Torsional levels of isoxazole-5-carbaldehyde

Let φ be the O–C–C–O dihedral angle of isoxazole-5-carbaldehyde (SMILES O=Cc1ccno1). In cm⁻¹, on 2π-periodic functions,

H = −(d/dφ)F(d/dφ) + V, F = 2.05 + 0.01 cos φ + 0.1 cos 2φ,
V = 1635 + 265 cos φ − 1397 cos 2φ − 27 cos 3φ.

V was fitted to MP2/def2-TZVP energies along a relaxed scan (rms error 10 cm⁻¹), and F to the inverse reduced moment of inertia; the rounded numbers define H. Let E₀ < E₁ < … be the levels whose states are even in φ. Bound the ground level E₀ and the spacings above it, and find what they prove about the shape of isoxazole-5-carbaldehyde. All claims are about this model, not about experiment.

Bounds, including derived ones, the tabulated min U and any figure marked "at least", are rounded outwards (lower ones down, upper ones up). Percentages come from the printed numbers.

Between 0° and 180°, V peaks at 86° (3042.7). The well at 0° has V = 476.000 and V″ = 5566.00, so its harmonic quantum is √(2·2.16000·5566.00) = 155.065 and its harmonic ground level 553.533. The well at 180° has V = 0.000 and V″ = 5610.00, so its harmonic quantum is √(2·2.14000·5610.00) = 154.954 and its harmonic ground level 77.477.

For any S(φ), Barta's inequality with exp S gives E₀ ≥ min U, where U = V − (FS′)′ − FS′². A cosine series S makes U a polynomial in cos φ, whose minimum is checked by Sturm's theorem.

S = −35.88 cos φ gives U ≈ 347.626 + 190.022 cos φ − 142.169 cos 2φ − 29.164 cos 3φ + 32.184 cos 4φ, with the minima 398 at 0° and 76.718 at 173°.

S = −38.524 cos φ − 0.656 cos 2φ gives a U with the minima 76.9729 at 60° and 76.7951 at 173°.

S = −38.639151 cos φ − 0.4471301 cos 2φ + 0.10468 cos 3φ gives a U with the minima 76.844231 at 87°, 76.844214 at 168° and 76.844213 at 180°.

cosines in S | best min U found | distance to the upper bound 76.844354, relative to the zero-point energy 76.8 | time
1 | 76.71 | 0.17% | 80 ms
2 | 76.795 | 0.064% | 100 ms
3 | 76.84421 | 0.00019% | 200 ms

Excited levels need another argument. Keep cos mφ for m ≤ M. Within the omitted waves H ≥ 1.94m², and only the first 3 of them couple back, so a finite matrix bounds every level from below. That floor passes E₂ only from m ≈ √(552.8/1.94) = 16.9. The upper ends are Ritz values, and the results after this table use M = 36. Rows that would repeat the one above are left out.

M | E₀ | E₂ | time
6 | [−295, 140] | [157, 1018] | 7 ms
12 | [−62, 80] | [117, 556] | 10 ms
18 | [76.765, 76.864] | [405, 553] | 10 ms
24 | [76.844322, 76.844374] | [552.789676, 552.789753] | 20 ms
30 | [76.844353, 76.844354] | [552.789735, 552.789736] | 30 ms

In this table Barta's bound with 3 cosines is passed at M = 24. The lowest harmonic level, 77.477, is too high by at least 0.63.

With E₁ in [380.2427, 380.2428], the spacing E₁ − E₀ is 303.39 to 303.40. The same truncation works in the other sector, where the bounds are subtracted before rounding. Among sin mφ, the lowest level is 152.79 to 152.80 above E₀. E₀ is about 2965.9 below the lowest peak, at 86°.

Which levels belong to the well at 0°? A Ritz vector's residual, over the certified distance to the neighbouring levels, bounds the error in any probability (Davis–Kahan), here by 5×10⁻⁶. The weights from 0° to 86°, with its symmetric images, are:

level | energy | weight
E₀ | [76.844353, 76.844354] | ≤ 0.001
E₁ | [380.2427, 380.2428] | ≤ 0.001
E₂ | [552.789735, 552.789736] | ≥ 0.999

So E₂ is the first of these levels to lie mostly in that range, and it is below the well's rim, 3042.7. That conformer of isoxazole-5-carbaldehyde is 475.94 to 475.95 cm⁻¹ above the ground level. Against the well at 180°, the minima alone would say 476.00, and the harmonic levels 476.06.

Gaps and ratios use the printed bounds unless stated. Intermediate decimals and uncertified values are each rounded from full precision, but the harmonic levels and the differences between wells use the printed ones.